Which solvable potential comes closest to the Buckingham polarization potential?

In the continuum in three dimensions, H = −∇² + V(r) (ħ = 1, mass ½), with V(r) = −24/(1 + r²)². With n radial nodes, bound the levels (n = 0, ℓ = 0), (n = 0, ℓ = 1) and (n = 1, ℓ = 0) by pointwise comparison with solvable potentials. Errors, in brackets, are relative to the binding energy.

Bounds are rounded outwards (lower ones down, upper ones up). Errors and the gap come from the printed numbers.

Let U be V plus the centrifugal term. If U − W ≥ c everywhere, min–max puts each level above c plus W's level, and U − W ≤ c puts it below. Each c is proved in interval arithmetic, for rounded parameters. Only some of the forms tried are listed. On each side the last is the best, leaving aside any that barely improves on a simpler one. Errors are measured from the middle of the node count's interval.

For n = 0, ℓ = 0, U = −24/(1 + r²)², and a validated node count gives −8.3967 < E < −8.3966.
- The Coulomb form, W = s(s − 1)/r² − b/r, has the level −b²/(2n + 2s)². With s = 1 and b = 4.65: W = −4.65/r and U − W ≥ −6.281, tightest at r ≈ 0.43. Adding −(4.65/2)² ≈ −5.406 gives E ≥ −11.69 (39%).
- The Pöschl–Teller form, W = α²s(s − 1)/sinh²(αr) − α²b(b + 1) sech²(αr), has the level −α²(b − s − 2n)² if b > s + 2n. With α = 1.4, s = 0.99 and b = 2.93: W = −0.019404/sinh²(1.4r) − 22.569204 sech²(1.4r) and U − W ≥ −1.1195, tightest at r ≈ 1.1. Adding −(1.4·1.94)² ≈ −7.3767 gives E ≥ −8.497 (1.2%).
- From below, the search found no gain from moving s away from 1 in the Coulomb form.
- The oscillator form, W = s(s − 1)/r² + b²r², has the level b(4n + 2s + 1). With s = 1 and b = 4.51: W = 20.3401r² and U − W ≤ −20.279, tightest at r ≈ 0.58. Adding 4.51·3 ≈ 13.530 gives E ≤ −6.74 (20%).
- Pöschl–Teller, with α = 1.3, s = 1 and b = 3.29: W = −23.852829 sech²(1.3r) and U − W ≤ 0.721, tightest at r ≈ 0.56. Adding −(1.3·2.29)² ≈ −8.863 gives E ≤ −8.14 (3.1%).
- From above, the search found no gain from moving s away from 1 in the oscillator form.
The gap is 4.3%. This is how far the two best curves lie from U:
r | 0.15 | 0.31 | 0.55 | 0.88 | 1.3
probability inside r | 2% | 15% | 50% | 85% | 98%
Pöschl–Teller, below | 0.200 | 0.040 | 0.123 | 0.029 | 0.055
Pöschl–Teller, above | 0.708 | 0.334 | 0.002 | 0.364 | 1.000

For n = 0, ℓ = 1, U = −24/(1 + r²)² + 2/r², and a validated node count gives −1.8246 < E < −1.8245.
- Pöschl–Teller, with α = 1.4, s = 1.97 and b = 2.82: W = 3.745364/sinh²(1.4r) − 21.113904 sech²(1.4r) and U − W ≥ −0.4704, tightest at r ≈ 0.49 and 1.1. Adding −(1.4·0.85)² ≈ −1.4161 gives E ≥ −1.887 (3.4%).
- Kratzer, with s = 2.69 and b = 16.8: W = 4.5461/r² − 16.8/r and U − W ≤ 8.262, tightest at r ≈ 0.39 and 1.1. Adding −(16.8/5.38)² ≈ −9.751 gives E ≤ −1.48 (19%).
- Pöschl–Teller, with α = 1.3, s = 2 and b = 3: W = 3.38/sinh²(1.3r) − 20.28 sech²(1.3r) and U − W ≤ 0.054, tightest at r ≈ 0.95 and 4.5. Adding −(1.3·1)² ≈ −1.690 gives E ≤ −1.63 (11%).

For n = 1, ℓ = 0, U = −24/(1 + r²)², and a validated node count gives −0.3891 < E < −0.3890.
- Pöschl–Teller, with α = 1.3, s = 0.99 and b = 3.22: W = −0.016731/sinh²(1.3r) − 22.964396 sech²(1.3r) and U − W ≥ −0.5064, tightest at r ≈ 1.7. Adding −(1.3·0.23)² ≈ −0.0894 gives E ≥ −0.596 (53%).
- The Eckart form, W = s(s − 1)α²/sinh²(αr) − bα coth(αr), has the level −b²/(2n + 2s)² − α²(n + s)² if b > 2α(n + s)². With α = 0.76, s = 1.98 and b = 15.7: W = 1.12077504/sinh²(0.76r) − 11.932 coth(0.76r) and U − W ≤ 11.9348, tightest at r ≈ 2.0 and ∞. Adding −(15.7/5.96)² − 2.2648² ≈ −12.0685 gives E ≤ −0.133 (66%).

By these comparisons, the step from (n = 0, ℓ = 1) up to (n = 1, ℓ = 0) is between 1.03 and 1.76, which proves their order.